LiH₂⁴⁺ as an isosceles triangle with an apex of 75°, lowest π state: a lower bound from the local energy, built term by term

An electron moves around these fixed nuclei, with positions (x, y, z) in bohr:
  1: charge 3 at (−0.07, 0, 0)
  2: charge 1 at (0.88, 0.73, 0)
  3: charge 1 at (0.88, −0.73, 0)
E is the lowest level that is odd in z. In atomic units, without the constant repulsion between the nuclei, H = −∇²/2 + V, where V is the sum over the nuclei of −(charge)/(distance from the nucleus). The lowest such state is χ = z times a positive function, as it has no nodes beyond those that its symmetry forces. Since ∇²χ = 0, ∇²(χf) = χΔf, where Δf = ∇²f + 2∇χ·∇f/χ.
A variational calculation with many Gaussians gives E ≈ −2.3857 (computed). The task is to prove a lower bound without a basis set.

Terms that are alike share a coefficient, and are written as sums:
  Σ is over all the nuclei
  Σ_A is over nucleus 1
  Σ_B is over nuclei 2 and 3
  Σ_K is over the pairs (1, 2) and (1, 3), 1.2 apart
  Σ_L is over the pair (2, 3), 1.5 apart
  Σ_T is over the triple (1, 2, 3)
Inside a sum, a, b and d are the electron's distances from the first, second and third nucleus. So |∇a| = 1 and Δa = 4/a, and c = ∇a·∇b is the cosine of the angle between the directions to the two nuclei. Also r² = x² + y² + z².

The local energy of φ = χ exp(−S) is
  W = Hφ/φ = V + ΔS/2 − |∇S|²/2.
For any state ψ of this symmetry, integration by parts gives ⟨ψ|H − W|ψ⟩ = ∫|∇ψ − ψ∇φ/φ|²/2 ≥ 0, so E ≥ inf W (Barta's inequality). Here S must be finite inside the region. It may have cusps, but no kink across a surface, which would add a delta function to W. W is concave in the coefficients of S, so optimizing them is a convex problem with one constraint for each configuration, and only a few constraints are active. Adding a multiple of f to S changes W at the rate Δf/2 − ∇S·∇f. It can raise the best bound by at most its coefficient times the sum of these rates, weighted by the active constraints' Lagrange multipliers. Limits are for ε → 0⁺. Where W diverges, the constraint is that its leading coefficient is not negative, and the rates are those of that coefficient. The rates use the printed coefficients. Multipliers and optimized values are only computed. The multipliers add up to 1, apart from those where W diverges, and negligible ones are left out. “Proved” means that W ≥ the bound was verified for all configurations by interval arithmetic on boxes, with 1/r as a coordinate far away, and with each pole bounded through its coefficient. Proved bounds are rounded down, and the gaps and their percentages come from the bounds and E as printed.

Start with S = α Σ_A(a) + β Σ_B(a), a product of orbitals on all the nuclei. W's poles at the nuclei must not be negative, so α ≥ 3/2 and β ≥ 1/2. But far away all the ∇a are parallel, so |∇S|² tends to at least 25/4, and the best bound is only −25/8. S needs each cusp only near its own nucleus.

Each new term comes from a scan of simple ones, with additive constants sized from the variational calculation. Every candidate in turn is added, with all the coefficients roughly optimized, and one is picked by how close its bound comes to the computed E, with a penalty for a long formula. The other candidates shown are sampled afterwards, favouring those that gain, but leaving out any that beat it or nearly tie. Pairs of the candidates shown are tried too, though some may be skipped. A pair is kept only if it looks clearly better than those tried that include the term picked and have no tiny coefficient. The search also tries dropping a term that it added earlier. These tries are reported only when they are adopted.

Round 1. About 190 candidates are tried for a term γf, including these:
  f = x/(0.3 + r²), Δf = 8r²x/(0.3 + r²)³ − 14x/(0.3 + r²)².
  f = Σ_K(ln(1 + ab)), Δf = Σ_K(4a/(b(1 + ab)) + 4b/(a(1 + ab)) + 2c/(1 + ab) − a²/(1 + ab)² − b²/(1 + ab)² − 2abc/(1 + ab)²).
  f = ln(5 Σ_A(exp(−0.8a)) + Σ_B(exp(−0.8a))).
  f = z²/(0.3 + r²)², Δf = 6/(0.3 + r²)² − 36z²/(0.3 + r²)³ + 24r²z²/(0.3 + r²)⁴.
  f = Σ_K(ln(3 + (a − b)²)), Δf = Σ_K(8(a − b)/(a(3 + (a − b)²)) − 8(a − b)/(b(3 + (a − b)²)) + 4(1 − c)/(3 + (a − b)²) + 8(a − b)²(c − 1)/(3 + (a − b)²)²).
  f = Σ_T(ln(a + b + d)).
  f = Σ_T(ln(a² + b² + d²)).
With all the coefficients optimized again:
  f | best γ | bound
  x/(0.3 + r²) | no gain (meaning under about 1% of what is left to gain)
  Σ_K(ln(1 + ab)) | 0.50 | −2.59
  ln(5 Σ_A(exp(−0.8a)) + Σ_B(exp(−0.8a))) | −1.6 | −2.43
  z²/(0.3 + r²)² | no gain
  Σ_K(ln(3 + (a − b)²)) | −0.25 | −2.46
  Σ_T(ln(a + b + d)) | 0.12 | −2.93
  Σ_T(ln(a² + b² + d²)) | no gain
Keep ln(5 Σ_A(exp(−0.8a)) + Σ_B(exp(−0.8a))), so that S = α Σ_A(a) + β Σ_B(a) + γ ln(5 Σ_A(exp(−0.8a)) + Σ_B(exp(−0.8a))).
With γ = −1.6, β = 0.152 and α = 0.45, E ≥ −2.43 is proved, which leaves a gap of 0.044 to the computed E.
At the optimum, the active constraints are:
  (1) (0.74, 0, 1.07), 1.3 from nuclei 1, 2 and 3: multiplier 0.73
  (2) (−0.8, 0, 0), 0.73 from nucleus 1: multiplier 0.27

Round 2. About 170 candidates are tried for a term δf, including these:
  f = 1/Σ(a), for which, with m for the sum, ∇m = Σ((1)∇a), Δm = Σ(4/a) and Δf = 2|∇m|²/m³ − Δm/m².
  f = Σ_L((a − b)²), Δf = Σ_L(20 − 8a/b − 8b/a − 4c).
  f = ln(Σ(a)), for which, with m for the sum, ∇m = Σ((1)∇a), Δm = Σ(4/a) and Δf = Δm/m − |∇m|²/m².
  f = Σ_K(ln(a + b)), Δf = Σ_K(4/(a(a + b)) + 4/(b(a + b)) − 2(1 + c)/(a + b)²).
With all the coefficients optimized again:
  f | rates at (1), (2) | weighted sum | best δ | bound
  1/Σ(a) | 0.082, 0.13 | 0.095 | 0.17 | −2.414
  Σ_L((a − b)²) | 1.3, 0.64 | 1.1 | 0.0024 | −2.427
  ln(Σ(a)) | −0.13, −0.37 | −0.19 | −0.11 | −2.409
  Σ_K(ln(a + b)) | −0.45, −0.58 | −0.49 | −0.060 | −2.401
Keep Σ_K(ln(a + b)), so that S = α Σ_A(a) + β Σ_B(a) + γ ln(5 Σ_A(exp(−0.8a)) + Σ_B(exp(−0.8a))) + δ Σ_K(ln(a + b)).
With δ = −0.06, γ = −1.66, β = 0.17 and α = 0.45, E ≥ −2.4014 is proved, which leaves a gap of 0.016.
At the optimum, the active constraints are:
  (1) (0.71, 0, 1.21), 1.4 from nuclei 1, 2 and 3: multiplier 0.992
  (2) (−0.9, 0, 0), 0.83 from nucleus 1: multiplier 0.008
  (3) (ε − 0.07, 0, 0), on nucleus 1: εW → 2α − 1.39γ + 3.34δ − 3 (to three digits), multiplier 0.21

Round 3. About 170 candidates are tried for a term ηf, including these:
  f = Σ_K((a − b)²), Δf = Σ_K(20 − 8a/b − 8b/a − 4c).
  f = 1/Σ(a).
  f = Σ_K(1/(a + b)), Δf = Σ_K(−4/(a(a + b)²) − 4/(b(a + b)²) + 4(1 + c)/(a + b)³).
  f = Σ_L((a − b)⁴), Δf = Σ_L(16(a − b)³/a − 16(a − b)³/b + 24(1 − c)(a − b)²).
  f = √(0.3 + r²), Δf = 5/√(0.3 + r²) − r²/((0.3 + r²)√(0.3 + r²)).
Two more from the sample are left out, because their weighted sums of rates are unreliable.
With all the coefficients optimized again:
  f | rates at (1), (2), (3) | weighted sum | best η | bound
  Σ_K((a − b)²) | 1.4, −5.0, −9.6 | −0.67 | −0.0097 | −2.3965
  1/Σ(a) | 0.103, 0.134, −0.348 | 0.030 | 0.043 | −2.3995
  Σ_K(1/(a + b)) | 0.37, 0.47, −2.8 | −0.22 | −0.048 | −2.3931
  Σ_L((a − b)⁴) | 0, 0, 0 | 0 | no gain
  √(0.3 + r²) | −0.31, 0.32, 0 | −0.30 | −0.011 | −2.3976
Keep Σ_K(1/(a + b)), so that S = α Σ_A(a) + β Σ_B(a) + γ ln(5 Σ_A(exp(−0.8a)) + Σ_B(exp(−0.8a))) + δ Σ_K(ln(a + b)) + η Σ_K(1/(a + b)).
With η = −0.05, δ = −0.115, γ = −1.66, β = 0.184 and α = 0.476, E ≥ −2.3935 is proved, which leaves a gap of 0.0078.
At the optimum, the active constraints are:
  (1) (−0.2, 1.4, 0), 1.3 from nucleus 2: multiplier 0.77
  (2) (0.6, 0, 0.5), 0.84 from nucleus 1: multiplier 0.21
  (3) (−0.3, 0, 0), 0.23 from nucleus 1: multiplier 0.02

Round 4. About 170 candidates are tried for a term ζf, including these:
  f = Σ_K((a − b)⁴), Δf = Σ_K(16(a − b)³/a − 16(a − b)³/b + 24(1 − c)(a − b)²).
  f = ln(2 Σ_A(exp(−2a)) + Σ_B(exp(−2a))).
  f = Σ_K(b/(0.3 + a)), Δf = Σ_K(4/(b(0.3 + a)) − 4b/(a(0.3 + a)²) − 2c/(0.3 + a)² + 2b/(0.3 + a)³).
  f = Σ_K(ln(1 + (a − b)²)), Δf = Σ_K(8(a − b)/(a(1 + (a − b)²)) − 8(a − b)/(b(1 + (a − b)²)) + 4(1 − c)/(1 + (a − b)²) + 8(a − b)²(c − 1)/(1 + (a − b)²)²).
  f = Σ_K((a − b)³), Δf = Σ_K(−12a²/b + 48a + 12b²/a − 48b − 12ac + 12bc).
Two more from the sample are left out, because their weighted sums of rates are unreliable.
With all the coefficients optimized again:
  f | rates at (1), (2), (3) | weighted sum | best ζ | bound
  Σ_K((a − b)⁴) | −1.4, 0.19, −82 | −2.7 | −0.00085 | −2.3916
  ln(2 Σ_A(exp(−2a)) + Σ_B(exp(−2a))) | 0.88, −1.6, −12 | 0.10 | 0.027 | −2.3920
  Σ_K(b/(0.3 + a)) | 0.24, 2.9, −55 | −0.31 | no gain
  Σ_K(ln(1 + (a − b)²)) | 0.00036, 3.9, −14 | 0.54 | 0.0061 | −2.3915
  Σ_K((a − b)³) | 1.6, −1.1, 54 | 2.1 | 0.0017 | −2.3908
Keep Σ_K((a − b)³), so that S = α Σ_A(a) + β Σ_B(a) + γ ln(5 Σ_A(exp(−0.8a)) + Σ_B(exp(−0.8a))) + δ Σ_K(ln(a + b)) + η Σ_K(1/(a + b)) + ζ Σ_K((a − b)³).
With ζ = 0.002, η = −0.04, δ = −0.105, γ = −1.6, β = 0.191 and α = 0.499, E ≥ −2.3911 is proved, which leaves a gap of 0.0054.
At the optimum, the active constraints are:
  (1) (0, 1.5, 0), 1.2 from nucleus 2: multiplier 0.777
  (2) (0.25, 0, 0.51), 0.60 from nucleus 1: multiplier 0.22
  (3) (−0.6, 0, 0), 0.53 from nucleus 1: multiplier 0.003

Round 5. About 160 candidates are tried for a term κf, including these:
  f = y²/√(3 + r²), Δf = −9y²/((3 + r²)√(3 + r²)) + 3r²y²/((3 + r²)²√(3 + r²)) + 2/√(3 + r²).
  f = x²/(3 + r²), Δf = 2/(3 + r²) − 18x²/(3 + r²)² + 8r²x²/(3 + r²)³.
  f = Σ_L(ln(3 + (a − b)²)), Δf = Σ_L(8(a − b)/(a(3 + (a − b)²)) − 8(a − b)/(b(3 + (a − b)²)) + 4(1 − c)/(3 + (a − b)²) + 8(a − b)²(c − 1)/(3 + (a − b)²)²).
  f = Σ_L((a − b)⁴).
Two more from the sample are left out, because their weighted sums of rates are unreliable.
With all the coefficients optimized again:
  f | rates at (1), (2), (3) | weighted sum | best κ | bound
  y²/√(3 + r²) | −2.2, 0.55, 0.55 | −1.6 | −0.0020 | −2.3891
  x²/(3 + r²) | 0.19, 0.20, −0.60 | 0.19 | 0.0031 | −2.3904
  Σ_L(ln(3 + (a − b)²)) | −0.67, 0.60, 0.26 | −0.39 | −0.0034 | −2.3900
  Σ_L((a − b)⁴) | −7.3, 0, 0 | −5.7 | −0.00063 | −2.3892
Keep y²/√(3 + r²), so that S = α Σ_A(a) + β Σ_B(a) + γ ln(5 Σ_A(exp(−0.8a)) + Σ_B(exp(−0.8a))) + δ Σ_K(ln(a + b)) + η Σ_K(1/(a + b)) + ζ Σ_K((a − b)³) + κy²/√(3 + r²).
With κ = −0.002, ζ = 0.0016, η = −0.05, δ = −0.115, γ = −1.576, β = 0.1937 and α = 0.5217, E ≥ −2.3892 is proved, which leaves a gap of 0.0035.

In all, S = 0.5217 Σ_A(a) + 0.1937 Σ_B(a) − 1.576 ln(5 Σ_A(exp(−0.8a)) + Σ_B(exp(−0.8a))) − 0.115 Σ_K(ln(a + b)) − 0.05 Σ_K(1/(a + b)) + 0.0016 Σ_K((a − b)³) − 0.002y²/√(3 + r²)
gives E ≥ −2.3892. The gap is 0.15% of the binding energy, −E.